Is the CCSD density matrix that of any state? Acrylic acid (C₃H₄O₂) with C3–O2 at 1.4 Å, (8e, 8o)

The model geometry is planar Cs, with these bond lengths in Å: C1–C2 1.33; C2–C3 1.48; C3–O1 1.34; C3–O2 1.20; C1–H1 1.08; C1–H2 1.08; C2–H3 1.08; O1–H4 0.97. Angles: C3–C2–C1 121°, O1–C3–C2 112°, O2–C3–C2 126°, H3–C2–C1 123°, H1–C1–C2 120°, H2–C1–C2 122°, H4–O1–C3 110°. Dihedrals: O1–C3–C2–C1 180°, C3–C2–C1–H1 0°, H4–O1–C3–C2 180°. From there C3–O2 is set to 1.4 Å, the pieces moving rigidly. H is the Coulomb Hamiltonian of 8 electrons in the 8 natural orbitals of a ¹A′ CASSCF/6-31G solution, with 15 inner orbitals (14 a′, 1 a″) kept full. This finite model is defined by its integrals in double precision, and its lower bounds say nothing about the continuum.

Orbitals (Cs labels; main atomic weights):
1 (a′): σ(C3–O1); O1 2p 61%, C3 2p 22%
2 (a′): σ(C3–O2); O2 2p 61%, C3 2p 27%
3 (a″): π(C–C, C–O); O2 2p 33%, C2 2p 25%, C3 2p 25%
4 (a″): π(C1–C2, C3–O2); O2 2p 37%, C1 2p 31%, C2 2p 26%
5 (a″): π*(C1–C2, C3–O2); C1 2p 37%, C3 2p 24%, C2 2p 17%
6 (a″): π*(C–C, C–O); C3 2p 35%, C2 2p 31%, C1 2p 16%
7 (a′): σ*(C3–O2); O2 2p 32%, C3 2s 27%, C3 2p 25%
8 (a′): σ*(C3–O1); C3 2p 45%, O1 2p 24%

The determinant Φ with occupations |22220000⟩ lies at −265.4866 hartree. E is H's lowest singlet eigenvalue, in millihartree (mEh) from there, and −E will be called the correlation energy. Which positivity conditions do the CCSD moments break, and does that take the CCSD energy below E?

Energy bounds are rounded outwards (lower ones down, upper ones up), and the Hartree–Fock, MP2, CCSD and CCSD(T) energies towards E. The bounds' gaps, and the percentages that follow, come from the printed numbers.

⟨H⟩ is linear in the one- and two-electron density matrices (the moments), so its minimum under conditions that every state obeys is a lower bound, here certified in interval arithmetic. The minimizing moments are called the optimum. With annihilators a, occupations n = a†a and their total N, ⟨B†B⟩ ≥ 0 for any linear combination B of monomials aa (D), a†a† (Q) or a†a (G). For aaa (T1) or a†aa (T2), the three-electron terms cancel in ⟨B†B + BB†⟩ ≥ 0. The moments are spin-invariant, and obey the sum rules ⟨X(N − 8)⟩ = ⟨XS_z⟩ = 0 for X = 1 or a†a.

Full CI (900 ¹A′ functions) gives a state Ψ with the leading weights |22220000⟩ 0.884, |22111100⟩ 0.031, |22202000⟩ 0.023, |22022000⟩ 0.0084, |20220020⟩ 0.0077, |21121010⟩ 0.0059. Ψ proves E ≤ −146.893 and is numerically exact, so a lower bound's gap to that is its own slack. MP2, CCSD (iterated from the CISD amplitudes) and CCSD(T) are floating-point values for the same H, on the restricted Hartree–Fock solution that Φ relaxes to. Its HOMO–LUMO gap is 0.53 hartree. In mEh from Φ, it lies at −3.017, MP2 at −111.535, CCSD at −144.344 and CCSD(T) at −146.107.

The CCSD moments are symmetrized matrix elements between its left (Λ) and right states. They obey the sum rules and give its energy, but since the two states differ, squares need not be positive. Like the optima, they are uncertified. In this selection, n with no arrow counts both spins, and S is an orbital's spin.
rounded mean of | Ψ | CCSD | DQG+T1+T2 | DQG
n₁ | 1.981 | 1.982 | 1.981 | 1.978
n₂ | 1.958 | 1.960 | 1.957 | 1.954
n₃ | 1.924 | 1.928 | 1.924 | 1.919
n₄ | 1.894 | 1.900 | 1.893 | 1.880
n₅ | 0.115 | 0.109 | 0.116 | 0.130
n₆ | 0.067 | 0.064 | 0.067 | 0.073
n₇ | 0.043 | 0.041 | 0.044 | 0.047
n₈ | 0.018 | 0.017 | 0.018 | 0.020
a†₅↑a†₅↓a₄↓a₄↑ | −0.151 | −0.147 | −0.151 | −0.179
a†₇↑a†₇↓a₂↓a₂↑ | −0.093 | −0.093 | −0.096 | −0.099
a†₅↑a†₅↓a₃↓a₃↑ | −0.092 | −0.090 | −0.092 | −0.084
S₅·S₆ | −0.024 | −0.024 | −0.024 | −0.017
S₃·S₄ | −0.024 | −0.024 | −0.024 | −0.018

An eigenvalue is the least value of a condition's mean square over B with coefficients of norm 1. For the CCSD moments:
condition | eigenvalue | its operator B
D | −0.00026 | 0.99 a₆↓a₆↑ + …
Q | −0.00022 | 0.55 a†₂↑a†₂↓ − 0.47 a†₃↑a†₃↓ + 0.46 a†₃↑a†₄↓ − 0.46 a†₃↓a†₄↑ − 0.16 a†₄↑a†₄↓ + …
G | −0.00030 | 0.58 a†₄↑a₆↑ − 0.58 a†₄↓a₆↓ − 0.36 a†₃↑a₅↑ + 0.36 a†₃↓a₅↓ − 0.13 a†₂↑a₇↑ + …
T1 | above −10⁻⁵ | –
T2 | −0.0011 | 0.39 n₆↓a₅↑ + 0.32 n₅↓a₅↑ − 0.24 a†₃↓a₆↑a₄↓ + 0.24 n₆↑a₅↑ + 0.22 n₇↓a₅↑ + …

CCSD violates D, for example on orbitals 3 [π(C–C, C–O)], 4 [π(C1–C2, C3–O2)] and 6 [π*(C–C, C–O)]. Take B₁ = a₃↓a₃↑, B₂ = a₄↓a₄↑ and B₃ = a₆↓a₆↑.
rounded mean of | Ψ | CCSD
B₁†B₁ = n₃↑n₃↓ | 0.93964 | 0.94177
B₂†B₂ = n₄↑n₄↓ | 0.92569 | 0.92914
B₃†B₃ = n₆↑n₆↓ | 0.01210 | 0.01061
B₁†B₂ = a†₃↑a†₃↓a₄↓a₄↑ | 0.01931 | 0.01923
B₁†B₃ = a†₃↑a†₃↓a₆↓a₆↑ | −0.07251 | −0.07295
B₂†B₃ = a†₄↑a†₄↓a₆↓a₆↑ | −0.07301 | −0.07012
For B = B₁ + B₂ + 13B₃, the last column gives ⟨B†B⟩ = 0.94177 + 0.92914 + 169×0.01061 + 2×0.01923 − 26×0.07295 − 26×0.07012 = −0.01736, against 0.16533 in Ψ.

CCSD violates Q, for example on orbitals 3 [π(C–C, C–O)], 4 [π(C1–C2, C3–O2)], 5 [π*(C1–C2, C3–O2)] and 6 [π*(C–C, C–O)]. Take B₁ = a†₅↑a†₆↑ and B₂ = a†₃↑a†₄↑.
rounded mean of | Ψ | CCSD
B₁†B₁ = (1−n₅↑)(1−n₆↑) = 1 − n₅↑ − n₆↑ + n₅↑n₆↑ | 0.91085 | 0.91400
B₂†B₂ = (1−n₃↑)(1−n₄↑) = 1 − n₃↑ − n₄↑ + n₃↑n₄↑ | 0.00214 | 0.00024
B₁†B₂ = a₆↑a₅↑a†₃↑a†₄↑ = a†₃↑a†₄↑a₆↑a₅↑ | 0.01700 | 0.01627
In the last column the cross term's size exceeds the Cauchy–Schwarz limit √(0.91400×0.00024) = 0.01481. For B = B₁ − 45B₂, ⟨B†B⟩ = 0.91400 + 2025×0.00024 − 90×0.01627 = −0.06430, against 3.71435 in Ψ.

CCSD violates G, for example on orbitals 3 [π(C–C, C–O)], 4 [π(C1–C2, C3–O2)], 5 [π*(C1–C2, C3–O2)] and 6 [π*(C–C, C–O)]. Take B₁ = a†₆↑a₃↓, B₂ = a†₃↑a₅↓ and B₃ = a†₄↑a₆↓.
rounded mean of | Ψ | CCSD
B₁†B₁ = n₃↓(1−n₆↑) = n₃↓ − n₃↓n₆↑ | 0.944795 | 0.946958
B₂†B₂ = (1−n₃↑)n₅↓ = n₅↓ − n₃↑n₅↓ | 0.017781 | 0.015625
B₃†B₃ = (1−n₄↑)n₆↓ = n₆↓ − n₄↑n₆↓ | 0.014025 | 0.011978
B₁†B₂ = a†₃↓a₆↑a†₃↑a₅↓ = a†₃↑a†₃↓a₆↑a₅↓ | 0.009887 | 0.007287
B₁†B₃ = a†₃↓a₆↑a†₄↑a₆↓ = a†₃↓a†₄↑a₆↓a₆↑ | 0.000962 | 0.002189
B₂†B₃ = a†₅↓a₃↑a†₄↑a₆↓ = −a†₄↑a†₅↓a₆↓a₃↑ | −0.013826 | −0.013661
For B = B₁ − 66B₂ − 75B₃, the last column gives ⟨B†B⟩ = 0.946958 + 4356×0.015625 + 5625×0.011978 − 132×0.007287 − 150×0.002189 − 9900×0.013661 = −0.148426, against 18.962672 in Ψ.

The lower bounds L are:
conditions | L | gap over −E | seconds
DQ | −614.910 | 319% | 0.3
DQG | −156.605 | 6.6% | 0.5
DQG+T1 | −150.151 | 2.2% | 1
DQG+T1+T2 | −147.555 | 0.45% | 6.7
Each comes with an identity ⟨H⟩ − L = a sum of squares, which holds for any moments that obey the sum rules. Split by condition, the certificates found give, in mEh:
certificate | moments | D | Q | G | T1 | T2 | rounding | ⟨H⟩ − L
DQ | Ψ | 228.599 | 239.417 | – | – | – | 0.001 | 468.017
DQ | CCSD | 227.190 | 243.376 | – | – | – | 0.000 | 470.566
DQG | Ψ | 0.887 | 1.101 | 7.723 | – | – | 0.001 | 9.712
DQG | CCSD | 0.952 | 1.232 | 10.076 | – | – | 0.001 | 12.261
DQG+T1 | Ψ | 0.259 | 0.117 | 1.919 | 0.962 | – | 0.001 | 3.258
DQG+T1 | CCSD | 0.099 | 0.106 | 4.522 | 1.078 | – | 0.002 | 5.807
DQG+T1+T2 | Ψ | 0.002 | 0.003 | 0.408 | 0.000 | 0.249 | 0.000 | 0.662
DQG+T1+T2 | CCSD | 0.031 | 0.011 | 1.380 | 0.000 | 1.789 | 0.000 | 3.211

CCSD is at least 2.549 mEh above E (about 1.7% of −E), although no state has its moments. CCSD(T) is at least 0.786 mEh above E (about 0.54% of −E). MP2 is at least 35.358 mEh above E (about 24% of −E).